Li₆¹⁷⁺ as an even chain of six: a lower bound from the local energy, built term by term

An electron moves around these fixed nuclei, with positions (x, y, z) in bohr:
  1: charge 3 at (0, 0, −3.5)
  2: charge 3 at (0, 0, −2.1)
  3: charge 3 at (0, 0, −0.7)
  4: charge 3 at (0, 0, 0.7)
  5: charge 3 at (0, 0, 2.1)
  6: charge 3 at (0, 0, 3.5)
E is the ground-state energy. In atomic units, without the constant repulsion between the nuclei, H = −∇²/2 + V, where V is the sum over the nuclei of −(charge)/(distance from the nucleus). Write Δ for ∇².
A variational calculation with many Gaussians gives E ≈ −11.97 (computed). The task is to prove a lower bound without a basis set.

Terms that are alike share a coefficient, and are written as sums:
  Σ is over all the nuclei
  Σ_A is over nuclei 1 and 6
  Σ_B is over nuclei 2 and 5
  Σ_C is over nuclei 3 and 4
  Σ_K is over the pairs (1, 2) and (6, 5), 1.4 apart
  Σ_L is over the pairs (2, 3) and (5, 4), 1.4 apart
  Σ_M is over the pair (3, 4), 1.4 apart
Inside a sum, a is the electron's distance from the first nucleus and b from the second. So |∇a| = 1 and Δa = 2/a, and c = ∇a·∇b is the cosine of the angle between the directions to the two nuclei. Also r² = x² + y² + z².

The local energy of φ = exp(−S) is
  W = Hφ/φ = V + ΔS/2 − |∇S|²/2.
For any state ψ, integration by parts gives ⟨ψ|H − W|ψ⟩ = ∫|∇ψ − ψ∇φ/φ|²/2 ≥ 0, so E ≥ inf W (Barta's inequality). Here S must be finite inside the region. It may have cusps, but no kink across a surface, which would add a delta function to W. W is concave in the coefficients of S, so optimizing them is a convex problem with one constraint for each configuration, and only a few constraints are active. Adding a multiple of f to S changes W at the rate Δf/2 − ∇S·∇f. It can raise the best bound by at most its coefficient times the sum of these rates, weighted by the active constraints' Lagrange multipliers. Limits are for ε → 0⁺. Where W diverges, the constraint is that its leading coefficient is not negative, and the rates are those of that coefficient. The rates use the printed coefficients. Multipliers and optimized values are only computed. The multipliers add up to 1, apart from those where W diverges, and negligible ones are left out. “Proved” means that W ≥ the bound was verified for all configurations by interval arithmetic on boxes, with 1/r as a coordinate far away, and with each pole bounded through its coefficient. Proved bounds are rounded down, and the gaps and their percentages come from the bounds and E as printed.

Start with S = α Σ_A(a) + β Σ_B(a) + γ Σ_C(a), a product of orbitals on all the nuclei. W's poles at the nuclei must not be negative, so α ≥ 3, β ≥ 3 and γ ≥ 3. But far away all the ∇a are parallel, so |∇S|² tends to at least 324, and the best bound is only −162. S needs each cusp only near its own nucleus.

Each new term comes from a scan of simple ones, with additive constants sized from the variational calculation. Every candidate in turn is added, with all the coefficients roughly optimized, and one is picked by how close its bound comes to the computed E, with a penalty for a long formula. The other candidates shown are sampled afterwards, favouring those that gain, but leaving out any that beat it or nearly tie. Pairs of the candidates shown are tried too, though some may be skipped. A pair is kept only if it looks clearly better than those tried that include the term picked and have no tiny coefficient. The search also tries dropping a term that it added earlier. These tries are reported only when they are adopted.

Round 1. About 190 candidates are tried for a term δf, including these:
  f = √(0.5 + r²), Δf = 3/√(0.5 + r²) − r²/((0.5 + r²)√(0.5 + r²)).
  f = Σ_B(√(0.5 + a²)), Δf = Σ_B(3/√(0.5 + a²) − a²/((0.5 + a²)√(0.5 + a²))).
  f = Σ_L(ab/(0.1 + a + b)), Δf = Σ_L(2a/(b(0.1 + a + b)) + 2b/(a(0.1 + a + b)) + 2c/(0.1 + a + b) − 2a(2 + c)/(0.1 + a + b)² − 2b(2 + c)/(0.1 + a + b)² + 4ab(1 + c)/(0.1 + a + b)³).
  f = ln(Σ_A(exp(−2.5a)) + Σ_B(exp(−2.5a)) + 1.5 Σ_C(exp(−2.5a))).
  f = Σ_M(1/(0.5 + ab)), Δf = Σ_M(−2a/(b(0.5 + ab)²) − 2b/(a(0.5 + ab)²) − 2c/(0.5 + ab)² + 2a²/(0.5 + ab)³ + 2b²/(0.5 + ab)³ + 4abc/(0.5 + ab)³).
With all the coefficients optimized again:
  f | best δ | bound
  √(0.5 + r²) | −11 | −35.47
  Σ_B(√(0.5 + a²)) | −14 | −19.32
  Σ_L(ab/(0.1 + a + b)) | 5.5 | −20.55
  ln(Σ_A(exp(−2.5a)) + Σ_B(exp(−2.5a)) + 1.5 Σ_C(exp(−2.5a))) | −1.2 | −12.12
  Σ_M(1/(0.5 + ab)) | −2.3 | −28.23
Keep ln(Σ_A(exp(−2.5a)) + Σ_B(exp(−2.5a)) + 1.5 Σ_C(exp(−2.5a))), so that S = α Σ_A(a) + β Σ_B(a) + γ Σ_C(a) + δ ln(Σ_A(exp(−2.5a)) + Σ_B(exp(−2.5a)) + 1.5 Σ_C(exp(−2.5a))).
With δ = −1.24, γ = 0.06, β = 0.14 and α = 0.38, E ≥ −12.128 is proved, which leaves a gap of 0.16 to the computed E.
At the optimum, the active constraints are:
  (1) (0, 0, 0), 0.70 from nuclei 3 and 4: multiplier 0.59
  (2) (0.42, 0, 0.98), 0.50 from nucleus 4: multiplier 0.22
  (3) (0, 0, 2.26), 0.16 from nucleus 5: multiplier 0.12
  (4) (0, 0, 4.05), 0.55 from nucleus 6: multiplier 0.07

Round 2. About 180 candidates are tried for a term ηf, including these:
  f = Σ_M(ln(a + b)), Δf = Σ_M(2/(a(a + b)) + 2/(b(a + b)) − 2(1 + c)/(a + b)²).
  f = √(0.05 + r²), Δf = 3/√(0.05 + r²) − r²/((0.05 + r²)√(0.05 + r²)).
  f = Σ_L((a − b)²), Δf = Σ_L(12 − 4a/b − 4b/a − 4c).
  f = Σ_K((a − b)³), Δf = Σ_K(−6a²/b + 30a + 6b²/a − 30b − 12ac + 12bc).
  f = ln(Σ_A(exp(−3a)) + Σ_B(exp(−3a)) + 0.5 Σ_C(exp(−3a))).
  f = ln(Σ_A(exp(−3a)) + Σ_B(exp(−3a)) + 2 Σ_C(exp(−3a))).
  f = z²/(0.5 + r²)², Δf = 2/(0.5 + r²)² − 28z²/(0.5 + r²)³ + 24r²z²/(0.5 + r²)⁴.
With all the coefficients optimized again:
  f | rates at (1), (2), (3), (4) | weighted sum | best η | bound
  Σ_M(ln(a + b)) | 2.0, −1.4, −1.3, −1.0 | 0.65 | 0.057 | −12.111
  √(0.05 + r²) | 6.7, −1.3, −2.7, −4.0 | 3.1 | 0.028 | −12.111
  Σ_L((a − b)²) | −5.3, 5.4, −16, −0.73 | −3.9 | −0.0088 | −12.119
  Σ_K((a − b)³) | −2.2, 0.76, 15, 7.5 | 1.2 | 0.019 | −12.120
  ln(Σ_A(exp(−3a)) + Σ_B(exp(−3a)) + 0.5 Σ_C(exp(−3a))) | 0.30, 3.4, −8.7, 7.4 | 0.40 | 0.14 | −12.076
  ln(Σ_A(exp(−3a)) + Σ_B(exp(−3a)) + 2 Σ_C(exp(−3a))) | 0.24, 3.1, −8.3, 7.4 | 0.35 | 0.10 | −12.109
  z²/(0.5 + r²)² | 4, 0.26, 0.31, 0.11 | 2.5 | 0.033 | −12.092
Keep ln(Σ_A(exp(−3a)) + Σ_B(exp(−3a)) + 0.5 Σ_C(exp(−3a))), so that S = α Σ_A(a) + β Σ_B(a) + γ Σ_C(a) + δ ln(Σ_A(exp(−2.5a)) + Σ_B(exp(−2.5a)) + 1.5 Σ_C(exp(−2.5a))) + η ln(Σ_A(exp(−3a)) + Σ_B(exp(−3a)) + 0.5 Σ_C(exp(−3a))).
With η = 0.14, δ = −1.415, γ = 0.039, β = 0.16 and α = 0.37, E ≥ −12.078 is proved, which leaves a gap of 0.11.
At the optimum, the active constraints are:
  (1) (0.45, 0, 0.71), 0.45 from nucleus 4: multiplier 0.61
  (2) (0.35, 0, 1.28), 0.68 from nucleus 4: multiplier 0.26
  (3) (0, 0, 0.17), 0.53 from nucleus 4: multiplier 0.13
  (4) (ε, 0, 0.7), on nucleus 4: εW → γ − 2.38δ − 2.87η − 3 (to three digits), multiplier 0.84

Round 3. About 170 candidates are tried for a term ζf, including these:
  f = z²/(0.5 + r²)².
  f = ln(0.5 Σ_A(exp(−2.5a)) + Σ_B(exp(−2.5a)) + Σ_C(exp(−2.5a))).
  f = Σ_C(√(0.05 + a²)), Δf = Σ_C(3/√(0.05 + a²) − a²/((0.05 + a²)√(0.05 + a²))).
  f = ln(Σ(1/(0.2 + a)²)), for which, with m for the sum, ∇m = Σ((−2/(0.2 + a)³)∇a), Δm = Σ(6/(0.2 + a)⁴ − 4/(a(0.2 + a)³)) and Δf = Δm/m − |∇m|²/m².
  f = Σ_C(1/(0.5 + a²)), Δf = Σ_C(8a²/(0.5 + a²)³ − 6/(0.5 + a²)²).
  f = Σ_C(1/(0.2 + a²)), Δf = Σ_C(8a²/(0.2 + a²)³ − 6/(0.2 + a²)²).
With all the coefficients optimized again:
  f | rates at (1), (2), (3), (4) | weighted sum | best ζ | bound
  z²/(0.5 + r²)² | 0.25, 0.18, 2.3, 0 | 0.50 | 0.013 | −12.073
  ln(0.5 Σ_A(exp(−2.5a)) + Σ_B(exp(−2.5a)) + Σ_C(exp(−2.5a))) | 2.54, 1.68, −0.230, −2.35 | −0.018 | no gain (meaning under about 1% of what is left to gain)
  Σ_C(√(0.05 + a²)) | −1.0, −1.6, 3.1, 0 | −0.62 | −0.0097 | −12.072
  ln(Σ(1/(0.2 + a)²)) | 4.7, 2.0, 1.1, −9.6 | −4.5 | −0.00099 | −12.073
  Σ_C(1/(0.5 + a²)) | 2.4, 2.2, −2.2, 0 | 1.8 | 0.0018 | −12.073
  Σ_C(1/(0.2 + a²)) | 12, 6.3, 0.59, 0 | 9.0 | 0.0037 | −12.066
Keep Σ_C(1/(0.2 + a²)), so that S = α Σ_A(a) + β Σ_B(a) + γ Σ_C(a) + δ ln(Σ_A(exp(−2.5a)) + Σ_B(exp(−2.5a)) + 1.5 Σ_C(exp(−2.5a))) + η ln(Σ_A(exp(−3a)) + Σ_B(exp(−3a)) + 0.5 Σ_C(exp(−3a))) + ζ Σ_C(1/(0.2 + a²)).
With ζ = 0.004, η = 0.14, δ = −1.42, γ = 0.04, β = 0.17 and α = 0.35, E ≥ −12.069 is proved, which leaves a gap of 0.099.

So far, S = 0.35 Σ_A(a) + 0.17 Σ_B(a) + 0.04 Σ_C(a) − 1.42 ln(Σ_A(exp(−2.5a)) + Σ_B(exp(−2.5a)) + 1.5 Σ_C(exp(−2.5a))) + 0.14 ln(Σ_A(exp(−3a)) + Σ_B(exp(−3a)) + 0.5 Σ_C(exp(−3a))) + 0.004 Σ_C(1/(0.2 + a²))
gives E ≥ −12.069. The gap is 0.83% of the binding energy, −E.

The search went further. Those steps are left out, as each gained little or was not proved, but they did lead to a better bound. The best one proved is E ≥ −12.056, which leaves a gap of 0.086, and comes from
  S = 0.368 Σ_A(a) + 0.15 Σ_B(a) + 0.04 Σ_C(a) − 1.475 ln(Σ_A(exp(−2.5a)) + Σ_B(exp(−2.5a)) + 1.5 Σ_C(exp(−2.5a))) + 0.17 ln(Σ_A(exp(−3a)) + Σ_B(exp(−3a)) + 0.5 Σ_C(exp(−3a))) + 0.004 Σ_C(1/(0.2 + a²)) + 0.006 ln(Σ_A(exp(−6a)) + 1.5 Σ_B(exp(−6a)) + Σ_C(exp(−6a))).